The order of the low levels of Li₂H₂⁶⁺ (regular tetrahedron, R = 1.25 bohr)

Two electrons move in the continuum around fixed nuclei: Li(1), Li(2), H(1) and H(2) form a regular tetrahedron of edge R, where R = 1.25. In atomic units Ĥ = h₁ + h₂ + 1/r₁₂, with h = −∇²/2 − 3/r_Li(1) − 3/r_Li(2) − 1/r_H(1) − 1/r_H(2). Energies omit the nuclear repulsion, 1/1.25 + 4·3/1.25 + 9/1.25 = 17.6. The point group is C2v, with Li(1) at (0.63, 0, 0.22), Li(2) at (−0.63, 0, 0.22), H(1) at (0, −0.63, −0.66) and H(2) at (0, 0.63, −0.66). Levels are numbered 1¹A₁, 2¹A₁, … in each sector. How much of their order can be proved?

Bounds are rounded outwards (lower ones down, upper ones up). Gaps come from the printed numbers.

The states of h below −1.51 are counted by the eigenvalues above 1 of its Birman–Schwinger kernel. Expanding that in 2024 Sturmians, with a bound on the rest, shows that eigenvalue number 30 is at most 0.97, so there are only 29: 12×a₁ + 7×b₁ + 7×b₂ + 3×a₂. Gaussian orbitals |i⟩ approximate those, and 4×a₁ + 3×b₁ + b₂ + a₂ more allow for correlation. Bounds on their residuals prove h ≥ Σ eᵢ|i⟩⟨i| − 1.51(1 − P), where P projects on all 38. These are the main ones used below, with their radius about the centre of charge, their mean inverse distance from each kind of centre (which shows where they sit) and their e:

orbital | √⟨r²⟩ | ⟨1/r_Li(1)⟩ | ⟨1/r_H(1)⟩ | e
1a₁ | 0.756 | 1.86 | 0.89 | −9.103
1b₁ | 0.861 | 2.05 | 0.80 | −7.870
2a₁ | 1.08 | 0.98 | 1.26 | −5.409
1b₂ | 1.14 | 0.92 | 1.04 | −5.016
3a₁ | 1.3 | 1.07 | 0.69 | −3.945
4a₁ | 1.6 | 0.81 | 0.64 | −3.868
2b₁ | 1.5 | 0.82 | 0.77 | −3.536

Without repulsion a configuration has its bare energy, the sum of its e. A state with an electron outside P is only known to lie above −9.103 − 1.51 = −10.613, a ceiling on every bound from these orbitals. Bazley's projection restores part of the repulsion: by Cauchy–Schwarz, 1/r₁₂ is at least the operator that is (Q r₁₂ Q)⁻¹ on a set Q of configurations and 0 elsewhere, so that replacement lowers every level. Here Q holds all 1444 products, and the true Ĥ in the same space gives upper bounds (31 s). Each gap is relative to the level's distance below the one-electron ion at −9.098.

level | leading configuration (uncertified) | its bare energy | lower | upper | gap
1¹A₁ | (1a₁)² 95% | −9.103 − 9.103 = −18.206 | −16.989 | −16.924 | 0.83%
1³B₁ | 1a₁ 1b₁ over 99% | −9.103 − 7.870 = −16.973 | −16.150 | −16.130 | 0.28%
1¹B₁ | 1a₁ 1b₁ 97% | −9.103 − 7.870 = −16.973 | −15.330 | −15.168 | 2.7%
2¹A₁ | (1b₁)² 90% | −7.870 − 7.870 = −15.740 | −14.463 | −14.346 | 2.2%
1³A₁ | 1a₁ 2a₁ 99% | −9.103 − 5.409 = −14.512 | −13.706 | −13.678 | 0.61%
3¹A₁ | 1a₁ 2a₁ 93% | −9.103 − 5.409 = −14.512 | −13.537 | −13.456 | 1.9%
1³B₂ | 1a₁ 1b₂ 99% | −9.103 − 5.016 = −14.119 | −13.324 | −13.292 | 0.76%
1¹B₂ | 1a₁ 1b₂ 97% | −9.103 − 5.016 = −14.119 | −13.208 | −13.136 | 1.8%
2³B₁ | 1b₁ 2a₁ 97% | −7.870 − 5.409 = −13.279 | −12.490 | −12.463 | 0.80%
2¹B₁ | 1b₁ 2a₁ 86% | −7.870 − 5.409 = −13.279 | −12.447 | −12.408 | 1.2%
2³A₁ | 1a₁ 4a₁ 83% | −9.103 − 3.868 = −12.971 | −12.319 | −12.299 | 0.62%
4¹A₁ | 1a₁ 4a₁ 78% | −9.103 − 3.868 = −12.971 | −12.241 | −12.197 | 1.4%
3³A₁ | 1a₁ 3a₁ 83% | −9.103 − 3.945 = −13.048 | −12.228 | −12.198 | 0.97%
1¹A₂ | 1b₁ 1b₂ 82% | −7.870 − 5.016 = −12.886 | −12.114 | −12.082 | 1.1%
5¹A₁ | 1a₁ 3a₁ 76% | −9.103 − 3.945 = −13.048 | −12.106 | −12.024 | 2.8%
1³A₂ | 1b₁ 1b₂ 93% | −7.870 − 5.016 = −12.886 | −12.104 | −12.072 | 1.1%
3³B₁ | 1a₁ 2b₁ 93% | −9.103 − 3.536 = −12.639 | −11.967 | −11.943 | 0.84%
3¹B₁ | 1a₁ 2b₁ 79% | −9.103 − 3.536 = −12.639 | −11.886 | −11.825 | 2.2%

The same calculation puts every other level at −11.733 or above, so exactly 10·1 + 8·3 = 34 states lie lower, counting each level's spin and spatial degeneracy. The proved order is 1¹A₁ < 1³B₁ < 1¹B₁ < 2¹A₁ < 1³A₁ < 3¹A₁ < 1³B₂ < 1¹B₂ < 2³B₁ < 2¹B₁ < 2³A₁ < {4¹A₁, 3³A₁} < {1¹A₂, 5¹A₁, 1³A₂} < 3³B₁ < 3¹B₁, with overlapping enclosures in braces. Repulsion puts 4¹A₁ below 5¹A₁, although 1a₁ 4a₁ starts 0.077 above 1a₁ 3a₁.

Separate Temple–Lehmann bounds with correlated Gaussians narrow 1¹A₁ to [−16.929086, −16.928965], 1³B₁ to [−16.1309358, −16.1308831] and 1¹B₁ to [−15.180989, −15.180810].

Where one configuration makes up at least half of both a triplet and a singlet of the same symmetry, the best of these enclosures test Hund's rule. The means are those of the pure configuration in each spin:

configuration | levels | ⟨r₁₂⟩ | ⟨1/r₁₂⟩ | singlet − triplet | lower level
1a₁ 1b₁ | 1³B₁, 1¹B₁ | 1.31, 0.706 | 0.844, 1.92 | [0.9498941, 0.9501258] | triplet
1a₁ 2a₁ | 1³A₁, 3¹A₁ | 1.35, 1.20 | 0.847, 1.08 | [0.141, 0.250] | triplet
1a₁ 1b₂ | 1³B₂, 1¹B₂ | 1.36, 1.21 | 0.844, 1.04 | [0.084, 0.188] | triplet
1b₁ 2a₁ | 2³B₁, 2¹B₁ | 1.37, 1.32 | 0.836, 0.972 | [0.016, 0.082] | triplet
1a₁ 4a₁ | 2³A₁, 4¹A₁ | 1.66, 1.61 | 0.712, 0.870 | [0.058, 0.122] | triplet
1a₁ 3a₁ | 3³A₁, 5¹A₁ | 1.37, 1.31 | 0.862, 1.05 | [0.092, 0.204] | triplet
1b₁ 1b₂ | 1³A₂, 1¹A₂ | 1.36, 1.34 | 0.848, 0.921 | [−0.042, 0.022] | undecided
1a₁ 2b₁ | 3³B₁, 3¹B₁ | 1.65, 1.64 | 0.718, 0.803 | [0.057, 0.142] | triplet